The electron repulsion of H₂BOH from energy bounds alone

H₂BOH has a symmetric H₂B–O unit in the yz plane, with z pointing from B to O, and H′ turned about z by τ from the +y side. It has B–H = 1.21 Å, B–O = 1.35 Å, O–H′ = 0.97 Å, ∠HBO = 119°, ∠BOH′ = 113° and τ = 0°. Ĥ is the Coulomb Hamiltonian of 8 electrons (8 more are frozen) in 8 orbitals: 5a′² 6a′² 1a″² 7a′² of Hartree–Fock (RHF) in cc-pVDZ, and the lowest 4 of the 5 virtual combinations closest to the STO-3G space. Its rounded integrals define a finite-basis problem, not the continuum one. Energies are in mEh, with totals counted from E(RHF) = −101.332 Eh. The Fock levels are 5a′ −648 (49% on O), 6a′ −573, 1a″ −540 (88% on O), 7a′ −457 (51% on H), 2a″ 260 (88% on B), 8a′ 506 (55% on H′), 9a′ 616 (52% on B) and 10a′ 721 (61% on B). Percentages are uncertified weights of orbitals on sets of like atoms and, below, of vectors in excitations i → a of the RHF determinant (only the largest are listed).

ψ is the lowest of 924 ¹A′ states (in Cs), and A is the electron repulsion, Σ1/r_ij over pairs of the 8 active electrons (in Eh). Operators are projected on these states. Enclose ⟨A⟩ in ψ from the concavity of the lowest energy of Ĥ + λA, using a sharp floor under the second level and these trial states, found anew at each λ in fixed orbitals: configuration interaction truncated by excitation rank. Bounds are rounded outwards. Widths are taken from the printed bounds; other table entries, intermediate steps and diagnostics use unrounded values.

As exceptions, the worked example's bounds on ⟨A⟩, its δ, each λ* and ratios quoted in the text come from the printed numbers. The Ritz bound U is rounded up, and Temple's L down.

The RHF value is 11. A's spectrum lies between A₋ = 9.22 and A₊ = 14.63. With ψ as a trial state, the lowest ¹A′ level of Ĥ + λ(A − 11.02) obeys E₀(λ) ≤ E₀(0) + λ(⟨A⟩ − 11.02). So ⟨A⟩ is enclosed by a Ritz bound U ≥ E₀(0) and Temple's L = E − σ²/(β − E) ≤ E₀(±λ), where E and σ are a trial state's mean energy and spread. β is the second level (at λ = 0, 86% 1a″ → 2a″) rounded down, and is proved by an untimed Cholesky factorization after lifting the lowest state. λ is in mEh per Eh.

CISDT (299 functions) has U = −31.82. At λ = 50, L = −37.456 − 37.806²/(409 + 37.456) ≈ −40.66, so ⟨A⟩ ≥ 11.02 + (−40.66 + 31.82)/50 ≈ 10.84. At λ = −50, L = −29.439 − 29.295²/(435 + 29.439) ≈ −31.29, so ⟨A⟩ ≤ 11.02 + (−31.82 + 31.29)/50 ≈ 11.01.
λ | E | σ | β | L | ⟨A⟩
−200 | −42.35 | 17.9 | 463 | −42.99 | ≤ 11.08
−100 | −30.37 | 25.2 | 446 | −31.70 | ≤ 11.02
−50 | −29.44 | 29.3 | 435 | −31.29 | ≤ 11.01
−20 | −30.47 | 31.8 | 428 | −32.69 | ≤ 11.07
−10 | −31.08 | 32.7 | 425 | −33.43 | ≤ 11.19
0 | −31.82 | 33.5 | 422 | −34.30 | –
10 | −32.69 | 34.4 | 420 | −35.31 | ≥ 10.67
20 | −33.69 | 35.3 | 417 | −36.45 | ≥ 10.78
50 | −37.46 | 37.8 | 409 | −40.66 | ≥ 10.84
100 | −46.28 | 42.0 | 394 | −50.30 | ≥ 10.83
200 | −73.20 | 50.3 | 359 | −79.06 | ≥ 10.78

Summed over excited states, the uncertified curvature −E₀″(0) is χ = 2×0.279²/455 (86% 1a″ → 2a″) + 2×0.230²/822 (68% 7a′ → 10a′) + 2×0.321²/833 (45% 6a′ → 9a′) + 2×0.344²/920 (47% 5a′ → 9a′) + … ≈ 0.00131. If the uncertainty δ = U − L(0) = 2.48 and χ stayed constant, ±λ would give a width of 2δ/λ + χλ, which is least, 0.16, at λ* = √(4.96/0.00131) ≈ 62. Of the actual 0.17, rounding aside, about 52% comes from the errors of L, 39% from curvature and the rest from the error of U. Upper bounds E cannot replace L: doing so at λ = ±1 would claim [10.9390, 10.9403], and miss the true 10.9378.

For each trial space, trying round λ in a range set by λ*, the excitation gap and A's spread, and with the width in units of 0.0842, the distance from RHF's 11.0220 to the uncertified true 10.9378:
trial | dimension | ms each | δ | λ* | best λ tried | lower | upper | width
RHF | 1 | <0.1 | 120 | 430 | ±200 | 9.7 | 11.6 | 23
CISD | 87 | 1 | 6.4 | 99 | ±100 | 10.77 | 11.06 | 3.4
CISDT | 299 | 11 | 2.5 | 62 | ±50 | 10.84 | 11.01 | 2.0
CISDTQ | 625 | 74 | 0.086 | 11 | ±10 | 10.922 | 10.953 | 0.37
CISDTQ5 | 837 | 140 | 0.010 | 3.9 | ±5 | 10.932 | 10.944 | 0.14
CISDTQ56 | 913 | 160 | 0.00012 | 0.43 | ±0.5 | 10.9372 | 10.9384 | 0.014

From CISDT to CISDTQ56, δ shrinks 21000-fold and the width 140-fold. The RHF value, 11.02203, is first excluded by CISDT, and CISDTQ56 proves that correlation in this space lowers ⟨A⟩ by 0.0836 to 0.0849 Eh.

Varying B–O, with new orbitals, CISDTQ56 gives:
B–O | RHF value | β − U | δ | λ | lower | upper
1.20 Å | 11.153 | 540 | 9.3×10⁻⁵ | ±0.5 | 11.0626 | 11.0637
1.35 Å | 11.022 | 454 | 0.00012 | ±0.5 | 10.9372 | 10.9384
1.60 Å | 11.336 | 336 | 0.00056 | ±1 | 11.2282 | 11.2313
1.80 Å | 11.748 | 269 | 0.0018 | ±1 | 11.5830 | 11.5896
2.20 Å | 11.649 | 184 | 0.00028 | ±0.5 | 11.3690 | 11.3720

So ⟨A⟩ is lower at 1.35 Å than at any other value shown, and ⟨A⟩ is higher at 1.80 Å than at any other value shown.